Exactly solvable pieces for the spin-2 Heisenberg model on the diamond-decorated diamond lattice, J = (−1, 1)

Spins 2 sit on the infinite diamond lattice with every bond replaced by a bonded pair of sites, each joined to both its ends. Its 3D cell has ten sites (A1, A2, B1 to B8), and B1(0,−1,0) is B1 shifted by (0,−1,0) cells. Each cell's 20 bonds form two symmetry classes:
class 1, J₁ = −1: A1–B1, A1–B2, A1–B3, A1–B4, A1–B5, A1–B6, A1–B7, A1–B8, A2–B1(0,−1,0), A2–B2, A2–B3(−1,0,0), A2–B4, A2–B5(0,−1,0), A2–B6(−1,0,0), A2–B7(0,0,1), A2–B8(0,0,1) (making a connected net)
class 2, J₂ = 1: B1–B5, B2–B4, B3–B6, B7–B8 (making dimers)
H = Σ J Sᵢ·Sⱼ counts each bond once, with ħ = 1. Bound the ground-state energy per site, e.

Let cₖ be the mean of ⟨S·S⟩ over class k. The classes have 8/5 and 2/5 bonds per site, so e = −(8/5)c₁ + (2/5)c₂. An operator inequality on a small piece, averaged over its symmetry copies, constrains c₁ and c₂ in any state. Minimizing e under such constraints gives a lower bound. A piece's sites are numbered as listed, and a sum of spins shares its letter with its quantum number.

Single bonds allow −6 ≤ c₁, c₂ ≤ 4, so e ≥ −44/5, with the optimum c = (4, −6).

Stars gain nothing, as c = (4, −6) still satisfies all 3 inequalities kept for these pieces, which aren't listed here.

Simplices gain nothing, as c = (4, −6) still satisfies the one inequality kept for these pieces: 2c₁ + c₂ ≥ −9, from equal weights on the triangle {A1, B1, B5}.

Complete multipartite pieces gain nothing, as c = (4, −6) still satisfies the one inequality kept for these pieces: 4c₁ ≥ −20, from equal weights on the square {A1, A2, B2, B4} (opposite corners first).

Pieces with weighted inner bonds.
(a) On the triangle {A1, B1, B5}, K = S₂+S₃ and T = S₁+K give −2S₁·K + S₂·S₃ = −T(T+1) + (3/2)K(K+1), with minimum −12 at (K, T) = (3, 5) and (4, 6) (next −11 at (2, 4), then −9 at (1, 3)). Its bonds 1–2, 1–3 (class 1) and 2–3 (class 2), counted with their weights, give −4c₁ + c₂ ≥ −12, which the last optimum's −22 violates.
By (a), e = (2/5)(−4c₁ + c₂) ≥ −24/5, now at c = (3, 0).

Trial states give upper bounds.
Put all spins up. Then 0 of 16 and 0 of 4 bonds are antiparallel, so c = (4, 4) and e ≤ −24/5 = −4.8.

Each row keeps the pieces above it, except in the last column. Gaps run from the exact fractions above to the −24/5 of the collinear state, relative to its magnitude.
pieces added | inequalities kept for these pieces (the strongest for each left side) | e ≥ | gap | e ≥ from these and single bonds
single bonds | 4 | −8.8000 | 83% | −8.8000
stars | 3 | −8.8000 | 83% | −8.8000
simplices | 1 | −8.8000 | 83% | −8.8000
complete multipartite pieces | 1 | −8.8000 | 83% | −8.8000
pieces with weighted inner bonds | 36 | −4.8000 | 0% | −4.8000
Of the inequalities kept in all rows together, 38 aren't printed above, as no bound in the table needs them.

The bounds meet, so e = −24/5 and the collinear state is an exact ground state. With e ≤ −24/5, single bonds and the lettered inequalities force c₁ ≥ 1.500.

Varying J₂ alone also uses:
  −2c₁ + c₂ ≥ −7, from weights 1 (2–3) and −1 (1–2, 1–3) on the triangle {A1, B1, B5}
  −6c₁ + 2c₂ ≥ −18, from weights 2 (2–3) and −3 (1–2, 1–3) on the triangle {A1, B1, B5}
The bound is then a broken line:
J₂ | optimal c | e ≥
0 to 1 | (4, 4) | −32/5 + (8/5)J₂
1 to 4/3 | (3, 0) | −24/5
4/3 to 2 | (2, −3) | −16/5 − (6/5)J₂
From J₂ = 0 to 1 the bound equals the energy of the collinear state, which is therefore a ground state there.